Weighted Anderson clusters for the spin-(1, ½, 1) Heisenberg trimerized chain

Each cell n ∈ ℤ has spins aₙ, bₙ and cₙ of lengths 1, ½ and 1 (ħ = 1), and

H = Σₙ [aₙ·bₙ + bₙ·cₙ + 0.5 cₙ·aₙ₊₁].

Bound the ground-state energy per cell, e, by sharing each coupling among its copies in a finite cluster, equally and then optimally.

Gaps and percentage ranges come from the printed, rounded bounds, and the ranges are rounded outwards (lower ends down, upper ends up).

If the translates of K add up to H, then e is at least K's lowest level. All bounds are verified and rounded outwards. On the consecutive sites a₁, b₁, c₁, a₂ (written a₁…a₂), equal shares give

K = a₁·b₁ + b₁·c₁ + (1/2) c₁·a₂.

For total spin ½, with a₁ + b₁ and a₁ + b₁ + c₁ of lengths (½, ½), (3/2, ½), (½, 3/2) or (3/2, 3/2), the matrix is [[−4/3, √2/3, √2/6, 0], [√2/3, 0, 0, √5/6], [√2/6, 0, −2, √5/3], [0, √5/6, √5/3, −1/6]]. The sectors of K begin at −2.339 for total spin ½ (4 multiplets), −1.968 for 3/2 (5), −1.082 for 5/2 (3) and 1.5 for 7/2 (1). The lowest is a root of 8λ⁴ + 28λ³ + 18λ² − 10λ − 3. So e ≥ −2.339.

On a₁…b₂, equal shares give

K = (1/2) (a₁·b₁ + a₂·b₂ + c₁·a₂) + b₁·c₁.

The sectors of K begin at −1.881 for total spin 0 (4 multiplets), −2.3264 for 1 (9), −1.731 for 2 (8), −0.612 for 3 (4) and 1.5 for 4 (1). So e ≥ −2.327.

The lowest multiplet has ⟨a₁·b₁⟩ = −0.52 and ⟨a₂·b₂⟩ = −0.94. To first order, moving part of a positive coupling to a copy with a higher mean raises the level. Optimizing and rounding gives

K = 0.75 a₁·b₁ + 0.25 a₂·b₂ + b₁·c₁ + 0.5 c₁·a₂.

The sectors of K begin at −2.062 for total spin 0, −2.263 for 1, −1.787 for 2, −0.821 for 3 and 1.5 for 4. So e ≥ −2.263.

Matrix-product states of bond dimension χ give e ≤ −2.128 (χ = 2), −2.179 (χ = 4), −2.189 (χ = 8) and −2.191 (χ = 16 to 48). For 9 of the 19 clusters tried, picked by their results, the table has the lower bound with equal shares, that level's total spin, and the bound with optimized shares. A gap is the distance to −2.191 as a fraction of |e| ≈ 2.191.

cluster | spins | states | equal shares | total spin | gap | optimized | gap | time
a₁…a₂ | 4 | 54 | −2.339 | ½ | 6.8% | −2.339 | 6.8% | 0.01 s
c₁…a₃ | 5 | 162 | −2.263 | ½ | 3.3% | −2.263 | 3.3% | 0.02 s
b₁…a₃ | 6 | 324 | −2.444 | 0 | 12% | −2.263 | 3.3% | 0.04 s
b₁…b₃ | 7 | 648 | −2.395 | ½ | 9.3% | −2.241 | 2.3% | 0.05 s
a₁…a₃ | 7 | 972 | −2.248 | 1 | 2.6% | −2.227 | 1.6% | 0.06 s
c₁…c₃ | 7 | 972 | −2.248 | 1 | 2.6% | −2.227 | 1.6% | 0.07 s
a₁…b₃ | 8 | 1944 | −2.302 | ½ | 5.1% | −2.226 | 1.6% | 0.1 s
b₁…a₄ | 9 | 5832 | −2.317 | ½ | 5.8% | −2.218 | 1.2% | 0.2 s
a₁…a₄ | 10 | 17496 | −2.240 | ½ | 2.2% | −2.212 | 0.96% | 0.7 s

So −2.212 ≤ e ≤ −2.191. The lower bound comes from the row a₁…a₄, whose shares are listed below. Optimized, a₁…a₃ already beats the −2.240 of ten spins with equal shares. The cluster b₁…b₃, which cuts a₁·b₁ on the left and b₃·c₃ on the right, leaves an optimized gap of 0.050, which is 1.4 times the 0.036 of a₁…a₃, which cuts c₀·a₁ on the left and a₃·b₃ on the right. On a₁…b₃ optimizing gains 0.076. With the rest kept equal, reweighting aₙ·bₙ and bₙ·cₙ alone recovers 94% of the unrounded gain; cₙ·aₙ₊₁ alone, 17% (separate gains need not add up).

On a₁…a₄, the rounded shares below, listed from left to right, prove e ≥ −2.212. At the optimum, some state of the lowest level gives all copies of a term one mean. The means are uncertified.

term | copies' means at equal shares | new shares | common mean at the optimum | trial state
aₙ·bₙ | −0.80, −0.67, −0.77 | 0.16, 0.54, 0.3 | −0.716 | −0.711
bₙ·cₙ | −0.65, −0.75, −0.64 | 0.24, 0.54, 0.22 | −0.712 | −0.711
cₙ·aₙ₊₁ | −1.60, −1.47, −1.78 | 0.23, 0.25, 0.02 | −1.568 | −1.541

The classical energy is −1.5, so fluctuations deepen it by 46.0 to 47.5%. Linear spin-wave theory gives −2.1424, above [−2.212, −2.191].

With coupling J on cₙ·aₙ₊₁, the cluster a₁…b₂ has these rounded best shares. The upper bounds use χ ≤ 16.

J | equal-share bound | shares of aₙ·bₙ | e ≥ | e ≤
0.25 | −1.975 | 0.9, 0.1 | −1.868 | −1.818
0.75 | −2.704 | 0.7, 0.3 | −2.673 | −2.584
1 | −3.102 | 0.6, 0.4 | −3.091 | −2.992
1.5 | −3.950 | 0.47, 0.53 | −3.949 | −3.837